An electron in a layer with a Coulomb-like wall potential and a magnetic field: Temple and Lehmann bounds

In effective atomic units, H = −½ d²/dz² − 0.5/z + 0.125z² acts in the 1D continuum region 0 < z < 4, with ψ = 0 on both walls. A magnetic field B = 0.5 lies in the plane of the walls, and the momentum along them centres its parabola at z = 0. Enclose E, the lowest level.

Bounds, including intermediate ones, are rounded outwards (lower ones down, upper ones up). Gaps and percentages come from the printed numbers.

If E < ρ ≤ E₂, the second level, then (H − E)(H − ρ) ≥ 0. That gives Temple's E ≥ ⟨H⟩ − variance/(ρ − ⟨H⟩) whenever ⟨H⟩ < ρ. The term 0.125z² is at least 0. Removing the wall at z = 4 lowers every level, to the Coulomb level n = 2, so E₂ ≥ −0.5²/(2·2²) = −0.03125. A share 0.32 of the kinetic energy holds −0.5/z above its level n = 1, −0.125/0.32. The other 0.68 sees the empty cavity, whose second level exceeds 1.233, so E₂ ≥ 0.68·1.233 − 0.125/0.32 ≥ 0.4478. The tangent 0.5/z ≤ (1/8)/z² + 1/2 turns the empty cavity's Bessel order 1/2 into 0. That function's second positive zero exceeds 5.52, so E₂ ≥ 5.52²/32 − 1/2 = 0.4522. For a higher floor, a polynomial with one node whose local energy Hψ/ψ is proved to exceed 1.49 shows that E₂ does too. Rounding down, take ρ = 1.4.

Put z = 4x and write ψ = f(x). On 0 < x < 1,
  Hf = [−x f″ − (4 − 64x³)f]/(32x).
The measure is dx, and f needs f(0) = 0 and f(1) = 0. The first three basis functions are
  f₁ = x − x²,  Hf₁ = −1/16 + (1/8)x + 2x³ − 2x⁴
  f₂ = x² − x³,  Hf₂ = −1/16 + (1/16)x + (1/8)x² + 2x⁴ − 2x⁵
  f₃ = x³ − x⁴,  Hf₃ = −(3/16)x + (1/4)x² + (1/8)x³ + 2x⁵ − 2x⁶
i, j | ⟨fᵢ, fⱼ⟩ | ⟨fᵢ, Hfⱼ⟩ | ⟨Hfᵢ, Hfⱼ⟩
1, 1 | 1/30 | 2/105 | 1721/80640
1, 2 | 1/60 | 29/2240 | 3019/161280
2, 2 | 1/105 | 101/10080 | 3937/221760
1, 3 | 1/105 | 181/20160 | 13537/887040
2, 3 | 1/168 | 151/20160 | 27527/1774080
3, 3 | 1/252 | 265/44352 | 34061/2306304

Alone, f₁ has ⟨H⟩ = 4/7 ≈ 0.5714 and variance 0.3137. Subtracting 0.3137/0.8286 ≈ 0.3786 gives E ≥ 0.192.
The 2×2 secular equation 5376ε² − 11360ε + 3149 = 0 has roots 0.32817 and 1.7850 (rounded up), so E ≤ 0.32817. Lehmann's vector, which maximizes the Temple bound, is near
  f = 3f₁ − 2f₂ = 3x − 5x² + 2x³,
  Hf = −1/16 + (1/4)x − (1/4)x² + 6x³ − 10x⁴ + 4x⁵,
with ⟨H⟩ = 283/696 ≈ 0.4066 and variance 0.1132. Subtracting 0.1132/0.9934 ≈ 0.1140 gives E ≥ 0.292.
The 3×3 secular equation 202752ε³ − 1102848ε² + 1436544ε − 345511 = 0 has roots 0.31016, 1.5240 and 3.6053 (rounded up), so E ≤ 0.31016. Lehmann's vector is near
  f = 5f₁ − 6f₂ + 2f₃ = 5x − 11x² + 8x³ − 2x⁴,
  Hf = 1/16 − (1/8)x − (1/4)x² + (41/4)x³ − 22x⁴ + 16x⁵ − 4x⁶,
with ⟨H⟩ = 4647/13288 ≈ 0.3497 and variance 0.05056. Subtracting 0.05056/1.050 ≈ 0.0482 gives E ≥ 0.3015.

More polynomials close the gap, which is given relative to Δ = E₂ − E ≈ 1.19:
functions | Ritz upper | Temple with Ritz's vector | Lehmann lower | gap/Δ | seconds
1 | 0.58 | 0.19 | 0.19 | 0.33 | 0.002
2 | 0.329 | 0.248 | 0.296 | 0.028 | 0.002
3 | 0.3102 | 0.2923 | 0.3023 | 0.0066 | 0.003
4 | 0.3089 | 0.3019 | 0.3070 | 0.0016 | 0.005
6 | 0.308322 | 0.308110 | 0.308232 | 7.6e-5 | 0.009
8 | 0.30831653 | 0.30831585 | 0.30831628 | 2.1e-7 | 0.01
11 | 0.30831652255 | 0.30831652220 | 0.30831652244 | 9.2e-11 | 0.02

The lower bound that each floor gives, with three functions:
floor | ρ | Lehmann
free atom | −0.03125 | no bound
shared kinetic energy | 0.4478 | 0.19180
inverse-square tangent | 0.4522 | 0.19558
local energy | 1.49 | 0.30556
At ρ = 1.4, raising the lower bound from 0.3023 to 0.30831652244 closes 76% of the 3-function gap.

Local-energy bounds on the same level with ∂ψ/∂z = −σψ at z = 4:
σ | lower | upper
0 | 0.3030 | 0.3031
0.2 | 0.3036 | 0.3037
2 | 0.3059 | 0.3060
∞ (ψ = 0) | 0.3083 | 0.3084